Order of two Bloch levels at Γ in a rectangular lattice with plane group pm

A particle in the infinite continuum has H = −∇² + V, with

V = −1.5 C₁ − C₂ − 0.8 C₃
C₁ = sin y
C₂ = cos x cos y
C₃ = cos x sin y

The coordinates are the phases bᵢ·r of the cell's reciprocal basis, so ∇² = ∂x² + 2∂y², with energies in units of ħ²b₁²/2m. Reciprocal vectors G = (h, j) have integer entries, and |G|² = h² + 2j².

At Bloch vector k = (0, 0), sector A is odd under (x, y) → (−x, y). Sector B is even under (−x, y). Bound their lowest levels, E_A and E_B, and Δ = E_B − E_A.

Bounds are rounded outwards (lower ones down, upper ones up). Percentages, and bounds on Δ for this V, come from the printed numbers.

Term by term V ≥ −(1.5×1 + 1×1 + 0.8×1) = −3.3, and subdividing the cell proves V ≥ v = −2.51.

Sector A has symmetrized waves of kinetic energy 1, 3, 3, …, of which eight are needed.

function | kinetic energy t | mean square
f₁ = sin x | 1 | 1/2
f₂ = sin x sin y | 3 | 1/4
f₃ = sin 2x | 4 | 1/2
f₄ = sin 2x sin y | 6 | 1/4
f₅ = sin 2x cos y | 6 | 1/4
f₆ = sin x cos 2y | 9 | 1/4
f₇ = sin 2x sin 2y | 12 | 1/4
f₈ = sin 2x cos 2y | 12 | 1/4

C₁f₁ = f₂
C₂f₁ = (1/2) f₅
C₃f₁ = (1/2) f₄
Vf₁ = −1.5 f₂ − 0.4 f₄ − 0.5 f₅
C₁f₂ = (1/2) f₁ − (1/2) f₆
C₂f₂ = (1/4) f₇
C₃f₂ = (1/4) f₃ − (1/4) f₈
Vf₂ = −0.75 f₁ − 0.2 f₃ + 0.75 f₆ − 0.25 f₇ + 0.2 f₈

So f₁ has energy θ = 1, and squared couplings (after normalization) w₂ = 1.5²/2 = 1.125, w₄ = 0.4²/2 = 0.08 and w₅ = 0.5²/2 = 0.125. Orthogonal to f₁ and f₂, H ≥ t + v ≥ 3 − 2.51 = 0.49. So E = 0.45 is a lower bound if the Schur complement of H − E on f₁ and f₂ is nonnegative. Each other function lowers that by at most the product of its couplings over t + v − E, which leaves 1/2 × [[a, b], [b, c]], with
a = 0.55 − 0.205/3.04 ≥ 0.482
c = 1.275 − 0.04/1.04 − 0.28125/6.04 − 0.05125/9.04 ≥ 1.184
b = −0.75
As a > 0 and ac ≥ b², E_A ≥ 0.45. From above, f₁ + u f₂ has energy (1 − 1.5 u + 1.5 u²)/(1 + 0.5 u²), and u = 0.61 gives E_A ≤ 0.55.

Sector B starts at t = 0, 1, 2, …, of which eight are needed.

function | t | mean square
g₁ = 1 | 0 | 1
g₂ = cos x | 1 | 1/2
g₃ = sin y | 2 | 1/2
g₄ = cos x cos y | 3 | 1/4
g₅ = cos x sin y | 3 | 1/4
g₆ = cos 2y | 8 | 1/2
g₇ = cos x cos 2y | 9 | 1/4
g₈ = cos x sin 2y | 9 | 1/4

C₁g₁ = g₃
C₂g₁ = g₄
C₃g₁ = g₅
Vg₁ = −1.5 g₃ − g₄ − 0.8 g₅
C₁g₃ = (1/2) g₁ − (1/2) g₆
C₂g₃ = (1/2) g₈
C₃g₃ = (1/2) g₂ − (1/2) g₇
Vg₃ = −0.75 g₁ − 0.4 g₂ + 0.75 g₆ + 0.4 g₇ − 0.5 g₈

Here θ = 0, and w₃ = 1.5²/2 = 1.125, w₄ = 1²/4 = 0.25 and w₅ = 0.8²/4 = 0.16. Keeping g₁ and g₃, with E = −1.58 below 1 − 2.51:
a = 1.58 − 0.41/2.07 ≥ 1.381
c = 1.79 − 0.08/0.07 − 0.28125/7.07 − 0.1025/8.07 ≥ 0.594
b = −0.75
As a > 0 and ac ≥ b², E_B ≥ −1.58. From above, g₁ + u g₃ has energy (−1.5 u + u²)/(1 + 0.5 u²), and u = 0.61 gives E_B ≤ −0.45.

So far −2.13 ≤ Δ ≤ −0.9, which already puts B lower. Now let P project on a sector's n functions of least kinetic energy, listed above or not. Ritz's upper bound ignores the rest. Schur's lower bound keeps the couplings to them, but lowers V to −2.51 among them. Aronszajn's lowers W = V + 2.51 ≥ 0 to WP(PWP)⁻¹PW, and also bounds the second level, which Temple's inequality needs.

sector | n | Ritz (upper) | Schur | Aronszajn | Temple | (upper − best lower)/splitting | time
A | 1 | 1.00 | −0.37 | −0.11 | no bound | 98% | 3 ms
A | 3 | 0.543 | 0.455 | 0.461 | 0.230 | 7.3% | 2 ms
A | 9 | 0.4922 | 0.4879 | 0.4881 | 0.4752 | 0.36% | 3 ms
A | 20 | 0.488870 | 0.488837 | 0.488838 | 0.488596 | 0.0028% | 3 ms
A | 44 | 0.48884131 | 0.48884130 | 0.48884130 | 0.48884129 | 8.9×10⁻⁷% | 5 ms
B | 1 | 0.00 | −1.52 | −1.52 | no bound | 135% | 2 ms
B | 4 | −0.47 | −0.92 | −0.79 | −1.73 | 28% | 3 ms
B | 9 | −0.616 | −0.650 | −0.646 | −0.830 | 2.7% | 3 ms
B | 21 | −0.64030 | −0.64051 | −0.64050 | −0.64360 | 0.018% | 3 ms
B | 47 | −0.64048037 | −0.64048039 | −0.64048039 | −0.64048048 | 1.8×10⁻⁶% | 6 ms

Hence −1.12932170 ≤ Δ ≤ −1.12932167, and B is lower. Among all the levels at this k (uncertified), E_A is band 3 and E_B is band 1.

First-order perturbation theory gives Δ = −1. Second order gives 1 − 1.125/2 − 0.205/5 ≈ 0.3965 for A, which is provably too low, by about 8.2% of |Δ|. For B it gives 0 − 1.125/2 − 0.41/3 ≈ −0.6992, which is provably too low, by about 5.2% of |Δ|.

By Hellmann–Feynman, ⟨C⟩ is a level's slope in that term's amplitude. Every term has mean 0 in f₁ and g₁. The means in the converged states are uncertified, and the last column is proved.

term | mean in state A | in state B | Δ without the term
C₁ | 0.54 | 0.56 | [−1.10, −1.09]
C₂ | 0.04 | 0.13 | [−1.09, −1.08]
C₃ | 0.06 | 0.26 | [−1.05, −1.04]